Two fermions and an impurity in a one-dimensional trap

Two identical fermions A of mass 2 and an atom B of mass 1 move on a continuous line, each in a harmonic trap with ħ = ω = 1. Pairs repel by gδ(x − x′), with g(AB) = 0.5. E is the third level of even parity of the internal motion, without the centre of mass's ½.

Bounds are rounded outwards (lower ones down, upper ones up). Gaps come from the printed numbers.

In mass-scaled coordinates this is a plane oscillator, where a pair of reduced mass μ makes a δ line of strength γ = g√μ: 0.5√(2/3) = 0.40825 for AB. Each ordering fills a wedge of angle φ, with cos²φ = 1 × (2/3)/2² = 1/6 (65.905°) for AAB and cos²φ = (2/3) × (2/3)/1² = 4/9 (48.190°) for ABA. Free levels are 3, 5, 5, 7, 7, 7, 9, 9, …, and hard cores on all three pairs give 1 + 360°/65.905° in AAB, so 5 ≤ E ≤ 6.463.

In the free states with (3, 1) and (1, 3) quanta along and across AA, √π V = 2 × 0.40825 × [[0.3453, −0.0791], [−0.0791, 0.5768]] ≈ [[0.282, −0.065], [−0.065, 0.471]], with eigenvalues 0.262 and 0.491, so first order estimates 5 + 0.491/√π = 5.277.

Weinstein weakens each line by letting it act on only n Hermite modes. With G their free resolvent, each negative eigenvalue of 1/γ + G(ε) is a level lifted above ε. Take ε = 5.06 and the mode exp(−x²/2), which leaves 4.56 for the motion across. On one line G = Γ(−2.03)/2Γ(−1.53) = −3.4928. Between lines √π G = Σⱼ C(2j, j) 4⁻ʲ cos²ʲφ/(2j + 1 − ε):
AB and the other AB: −1/4.06 − (2/9)/2.06 − (2/27)/0.06 + (20/729)/1.94 + (70/6561)/3.94 + …, so the whole series gives G = −0.8863.
On the normalized difference of the AB modes, 1/γ + G = 2.4495 − 3.4928 + 0.8863 ≈ −0.16. Of three free levels under 5.06, two can stay, so E ≥ 5.06. At 5.11, 1.134 lifts zero of three, too few.

Rayleigh–Ritz with polynomials in each wedge's polar coordinates gives upper bounds. Gaps are relative to the shift from 5, about 0.254.
n | trial functions | lower | upper | gap | time
1 | hard cores | 5.06 | 6.47 | 555% | 50 ms
2 | hard cores | 5.18 | 6.47 | 508% | 50 ms
4 | 36 | 5.25372 | 5.25434 | 0.24% | 60 ms
8 | 78 | 5.25372257 | 5.25372336 | 0.00031% | 90 ms
So 5.25372257 ≤ E ≤ 5.25372336.

The same methods enclose the other low levels of this symmetry.
level | free | bounds (lower at n = 8) | all cores hard
lowest | 3 | [3.158700, 3.158701] | 1 + 180°/65.905° ≈ 3.731 in AAB
second | 5 | [5.130259, 5.130260] | 3 + 180°/65.905° ≈ 5.731 in AAB
fourth | 7 | [7.069521, 7.069522] | 5 + 180°/65.905° ≈ 7.731 in AAB
fifth | 7 | [7.113729, 7.113730] | 3 + 360°/65.905° ≈ 8.462 in AAB
sixth | 7 | [7.252040, 7.252041] | 1 + 360°/48.190° ≈ 8.470 in ABA

Scaling all couplings:
g(AB) | lower at n = 16 | upper
0.05 | 5.0274539 | 5.0274540
0.25 | 5.1325577 | 5.1325578
1 | 5.4636086 | 5.4636087
5 | 6.1540576 | 6.1540578